Sharing the kinetic energy among the terms of a three-quarter-power potential for charmonium

In the continuum in three dimensions, H = −0.625∇² + V(r), in GeV and GeV⁻¹, for two quarks of mass 1.6, with V(r) = −0.6/r^(3/4) + 0.3r^(3/4). Bound the lowest level E for ℓ = 0, ℓ = 1 and ℓ = 3 by splitting H into two one-term problems. Errors, in brackets, are relative to the kinetic energy.

Bounds are rounded outwards (lower ones down, upper ones up), and the scaled levels ε are rounded down. Errors come from the printed numbers.

Give each term a share x of T = −0.625∇². The lowest level of a sum is at least the sum of the lowest levels, which by scaling are 0.625·0.96^(8/5) ε/x^(3/5) for −0.6/r^(3/4) and 0.625·0.48^(8/11) x^(3/11) ε for 0.3r^(3/4). Each ε is the level for coefficients of unit size. It depends on λ, where the centrifugal term is (λ² − ¼)/r². Validated node counts bound ε from below. The best shares make ⟨T⟩ equal in the pieces' own ground states. Next, λ²/r² can have its own shares y, so that a piece's kinetic part is proportional to x(−d²/dr² − 1/(4r²)) + yλ²/r², and its own λ is λ√(y/x). The best y make the pieces agree on ⟨1/r²⟩ too. Moments are uncertified, as is a piece's slack, which is its energy in the true state minus its lowest level. Errors are measured from the middle of the true level's interval.

For ℓ = 0, λ = 0.5, and the true level has 0.3595905 < E < 0.3595906, ⟨T⟩ ≈ 0.347 and ⟨1/r²⟩ ≈ 0.922. With ε = −0.322269 and 2.10813, equal shares give −0.28599 + 0.63952, or E ≥ 0.3535 (1.8%), and ⟨T⟩ ≈ 0.343 and 0.349. Shares 0.497 and 0.503 give −0.28702 + 0.64056, or E ≥ 0.3535 (1.8%), with ⟨T⟩ ≈ 0.347 and 0.347, and ⟨1/r²⟩ ≈ 1.04 and 0.822. With both kinds of share:
term | x | y | own λ | ε | level | ⟨1/r²⟩ | share of slack
−0.6/r^(3/4) | 0.41 | 0.612 | 0.61088 | −0.286231 | −0.28613 | 0.931 | 60%
0.3r^(3/4) | 0.59 | 0.388 | 0.40547 | 2.02643 | 0.64312 | 0.932 | 40%
This sums to E ≥ 0.3569 (0.78%), so y removes 56% of the error. The radial function exp(−½(r/b)²) has ⟨H⟩ ≈ 0.9375/b² − 0.637586/b^(3/4) + 0.322755b^(3/4). At b = 1.66 that is 0.3402 − 0.4360 + 0.4720, so E ≤ 0.377 (5.0%). The radial function exp(−½(r/b)^1.4) has ⟨H⟩ ≈ 0.4475821/b² − 0.50193447/b^(3/4) + 0.4261714b^(3/4). At b = 1.14 that is 0.3443999 − 0.4549549 + 0.4701787, so E ≤ 0.359624 (0.0096%).

For ℓ = 1, λ = 1.5, and the true level has 0.7763981 < E < 0.7763982, ⟨T⟩ ≈ 0.366 and ⟨1/r²⟩ ≈ 0.173. With ε = −0.145653 and 2.85386, equal shares give −0.1293 + 0.8657, or E ≥ 0.736 (11%), and ⟨T⟩ ≈ 0.155 and 0.472. Shares 0.292 and 0.708 give −0.17849 + 0.95189, or E ≥ 0.7734 (0.82%), with ⟨T⟩ ≈ 0.367 and 0.367, and ⟨1/r²⟩ ≈ 0.190 and 0.167. With both kinds of share:
term | x | y | own λ | ε | level | ⟨1/r²⟩
−0.6/r^(3/4) | 0.19 | 0.342 | 2.0125 | −0.11161 | −0.176997 | 0.173
0.3r^(3/4) | 0.81 | 0.658 | 1.3520 | 2.75403 | 0.952940 | 0.173
This sums to E ≥ 0.77594 (0.13%), so y removes 85% of the error. The radial function r exp(−½(r/b)^1.5) has ⟨H⟩ ≈ 0.759271/b² − 0.3724487/b^(3/4) + 0.5276356b^(3/4). At b = 1.44 that is 0.3661608 − 0.2833313 + 0.6935950, so E ≤ 0.776425 (0.0073%).

For ℓ = 3, λ = 3.5, and the true level has 1.2848081 < E < 1.2848082, ⟨T⟩ ≈ 0.451 and ⟨1/r²⟩ ≈ 0.0480. With ε = −0.0645718 and 3.99759, equal shares give −0.0573 + 1.2127, or E ≥ 1.155 (29%), and ⟨T⟩ ≈ 0.0688 and 0.661. Shares 0.154 and 0.846 give −0.11616 + 1.39973, or E ≥ 1.2835 (0.29%), with ⟨T⟩ ≈ 0.453 and 0.451, and ⟨1/r²⟩ ≈ 0.0509 and 0.0476. With both kinds of share:
term | x | y | own λ | ε | level | ⟨1/r²⟩
−0.6/r^(3/4) | 0.084 | 0.169 | 4.9645 | −0.0446234 | −0.1154806 | 0.0481
0.3r^(3/4) | 0.916 | 0.831 | 3.3337 | 3.9132 | 1.4002171 | 0.0480
This sums to E ≥ 1.284736 (0.016%), so y removes 94% of the error. The radial function r³ exp(−½(r/b)^1.6) has ⟨H⟩ ≈ 1.437234/b² − 0.284929/b^(3/4) + 0.6593601b^(3/4). At b = 1.79 that is 0.4485609 − 0.1841183 + 1.0203812, so E ≤ 1.284824 (0.0035%).